A sum of squares for two coupled anharmonic coordinates

(a) A particle in two dimensions has H = −∇² + V with V = 4x⁴ + x²y²/4 + 2y⁴ − x² (ħ²/2m = 1). E₀ is its lowest energy. Enclose E₀ between a sum of squares and a Gaussian.
(b) As in (a), with V = 4x⁴ + x²y²/2 + 2y⁴ − x².
(c) As in (a), with V = 4x⁴ + 9x²y² + 2y⁴ − x².

Bounds are rounded outwards (lower ones down, upper ones up). Gaps and percentages come from the rounded numbers as printed.

(a) For any real vector field W, H = ΣAᵢ†Aᵢ + U with Aᵢ = ∂ᵢ + Wᵢ and U = V + div W − |W|². So E₀ ≥ min U.

W = (3x/2, 3y/2) has div W = 3 and |W|² = 9x²/4 + 9y²/4, so
  U = 4x⁴ + x²y²/4 + 2y⁴ − 13x²/4 − 9y²/4 + 3
    = 4(x² + y²/32 − 13/32)² + (511/256)(y² − 275/511)² + 3601/2044
and E₀ ≥ 3601/2044 > 1.76.

Upper bound. Let ψ² be Gaussian with variances (α, β) and mean 0, so that its kinetic energy is 1/(4α) + 1/(4β). Here ⟨V⟩ = 12α² + αβ/4 + 6β² − α. With α = 1/4 and β = 1/4, E₀ ≤ (1 + 1) + (3/4 + 1/64 + 3/8 − 1/4) = 185/64 < 2.90.

So 1.76 ≤ E₀ ≤ 2.90, a gap of 40% of the zero-point energy (2.86). Numerically (uncertified) E₀ ≈ 2.800. On the same scale the lower bound misses it by 36%, and the upper by 3.5%.

(b) W = (3x/2, 3y/2) has div W = 3 and |W|² = 9x²/4 + 9y²/4, so
  U = 4x⁴ + x²y²/2 + 2y⁴ − 13x²/4 − 9y²/4 + 3
    = 4(x² + y²/16 − 13/32)² + (127/64)(y² − 131/254)² + 1841/1016
and E₀ ≥ 1841/1016 > 1.81.

Upper bound. Here ⟨V⟩ = 12α² + αβ/2 + 6β² − α. With α = 1/4 and β = 1/4, E₀ ≤ (1 + 1) + (3/4 + 1/32 + 3/8 − 1/4) = 93/32 < 2.91.

So 1.81 ≤ E₀ ≤ 2.91, a gap of 38% of the zero-point energy (2.88). Numerically (uncertified) E₀ ≈ 2.817. On the same scale the lower bound misses it by 35%, and the upper by 3.2%.

(c) W = (3x/2, 3y/2) has div W = 3 and |W|² = 9x²/4 + 9y²/4, so
  U = 4x⁴ + 9x²y² + 2y⁴ − 13x²/4 − 9y²/4 + 3
    = 4(x² + 5y²/8 − 13/32)² + (7/16)(y² − 1/4)² + 4x²y² + 37/16
and E₀ ≥ 37/16 > 2.31.

Upper bound. Here ⟨V⟩ = 12α² + 9αβ + 6β² − α. With α = 1/5 and β = 1/5, E₀ ≤ (5/4 + 5/4) + (12/25 + 9/25 + 6/25 − 1/5) = 169/50 = 3.38.

So 2.31 ≤ E₀ ≤ 3.38, a gap of 32% of the zero-point energy (3.35). Numerically (uncertified) E₀ ≈ 3.283. On the same scale the lower bound misses it by 29%, and the upper by 2.9%.